Barta bounds for the even (0,3) level of charges 4 and 1 in a plane at R = 5

An electron in ℝ² has H = −½Δ − 4/r_A − 1/r_B in atomic units, with A and B fixed 5 apart. With ξ = (r_A+r_B)/5 and η = (r_B−r_A)/5, the even (0,3) state is f(ξ)g(η), where f has no node and g has 3 nodes. We enclose its energy E without any integral.

Bounds are rounded outwards (lower ones down, upper ones up). Gaps come from the printed bounds.

For E = −(2/25)p², 2r_Ar_B(H−E) acts on fg as the sum of
X = −(ξ²−1)∂² − ξ∂ + p²(ξ²−1) − 25ξ and Y = −(1−η²)∂² + η∂ + p²(1−η²) − 15η.
X's lowest eigenvalue α and Y's fourth β grow with p and cancel at this level, so α + β ≥ 0 at some p proves E ≥ −(2/25)p². Barta's inequality, applied between the nodes, keeps them within the ranges of Xf/f and Yg/g for trial functions with the right numbers of nodes. These ratios have poles unless Xf and Yg vanish at the nodes.

From below, take p = 5.5, t = (ξ−1)/(ξ+1) in [0,1), and f = (ξ+1)^(1.78) e^(−5.5ξ). Then Xf/f has the term (11×2.28 − 25)ξ ≥ 0.08, and the rest is −20.47 − 2.278t, which runs from −20.470 at t = 0 to −22.748 at 1. Adding the ξ term's 0.08, α ≥ −22.67.
Put g = (η+0.94)(η−0.72)(η−0.97)exp(∫v dη) with v = ℓ + (η+0.94)(η−0.72)(η−0.97)(0.44), where ℓ ≈ 3.246 + 3.549η − 3.194η² has the least degree that makes Yg vanish at −0.94, 0.72 and 0.97. Then Yg/g = 30.25 − 15η − 30.25η² − (1−η²)(15.651 + 15.269η − 13.625η² − 19.137η³ + 15.195η⁴ − 3.101η⁵ + 0.194η⁶) + η(3.535 + 3.157η − 3.524η² + 0.44η³) − (−11.871 − 30.315η − 13.077η² + 20.483η³ − 2.64η⁴), the last bracket coming from differentiating the factor (η+0.94)(η−0.72)(η−0.97). That is
26.470 + 3.580η + 15.260η² + 10.400η³ − 25.740η⁴ − 16.037η⁵ + 15.001η⁶ − 3.101η⁷ + 0.194η⁸,
whose turning and end values are 36.342 at η = −1, 26.268 at −0.61, 26.386 at −0.41, 26.230 at −0.15, 32.680 at 0.68 and 26.028 at 1. So β ≥ 26.02, α + β ≥ 3.35, and E ≥ −(2/25)(5.5)² ≥ −2.42. Here and below, coefficients are shown rounded, but each step and value uses the exact ones.

From above, take p = 4.44, and f = (ξ+1)^(2.3153) e^(−4.44ξ). Then Xf/f has the term (8.88×2.8153 − 25)ξ ≤ −0.000136, and the rest is −21.7175 − 4.2030t, which runs from −21.7175 at t = 0 to −25.9205 at 1. Adding the ξ term's −0.000136, α ≤ −21.717.
Put g = (η+0.7927)(η−0.6637)(η−0.9663)exp(∫v dη) with v = ℓ + (η+0.7927)(η−0.6637)(η−0.9663)(0.2599), where ℓ ≈ 2.2500 + 1.9733η − 0.7912η² has the least degree that makes Yg vanish at −0.7927, 0.6637 and 0.9663. Then Yg/g = 19.7136 − 15η − 19.7136η² − (1−η²)(7.4788 + 6.5780η − 0.7715η² − 2.4019η³ + 1.9555η⁴ − 0.5244η⁵ + 0.0675η⁶) + η(2.3821 + 1.8042η − 1.0088η² + 0.2599η³) − (−9.3926 − 19.2534η − 8.6173η² + 5.6177η³ − 1.5594η⁴)
= 21.6274 + 0.0575η − 1.0418η² + 2.3535η³ − 0.9078η⁴ − 1.8776η⁵ + 1.8880η⁶ − 0.5244η⁷ + 0.0675η⁸,
whose turning and end values are 21.6243 at η = −1, 20.5644 at −0.78, 21.6282 at 0.03, 21.5985 at 0.43 and 21.6424 at 1. So β ≤ 21.643, α + β ≤ −0.074, and E ≤ −(2/25)(4.44)² ≤ −1.577.

At p = 5.5, β's floor 26.02 becomes −57.54 with the node −0.94 at −0.99, 23.23 with the node −0.94 at −0.89, 22.77 with the node 0.72 at 0.67, −27.41 with the node 0.72 at 0.77, −239.98 with the node 0.97 at 0.92 and 26.02 without the coefficient 0.44. Without (ξ+1)^(1.78), Xf/f would fall like −19.5ξ and give no bound.

Tuning p, the nodes and the polynomials in the two exponents, of the listed degrees in t and η, gives these bounds on E. It starts from a fit to the finite-difference results below. The slack is how far the floors lie under α and β at the true p.
degrees | lower | upper | gap/(−E) | slack under α, β | time
0, 3 | −1.92 | −1.57 | 22% | 4, 0.2 | 0.2 s
0, 4 | −1.91 | −1.58 | 21% | 4, 0.1 | 0.2 s
1, 5 | −1.610 | −1.597 | 0.81% | 0.002, 0.06 | 0.2 s
1, 6 | −1.6042 | −1.6005 | 0.23% | 0.002, 0.009 | 0.2 s
2, 7 | −1.6037 | −1.6026 | 0.069% | 0.0003, 0.005 | 0.2 s
3, 9 | −1.603160 | −1.603093 | 0.0042% | 2×10⁻⁶, 0.0003 | 0.2 s
4, 11 | −1.603146 | −1.603128 | 0.0011% | <10⁻⁶, 0.0001 | 0.3 s

Finite differences, uncertified, give E ≈ −1.60314 and α = −β ≈ −21.80, with g vanishing at η ≈ −0.807, 0.665 and 0.966.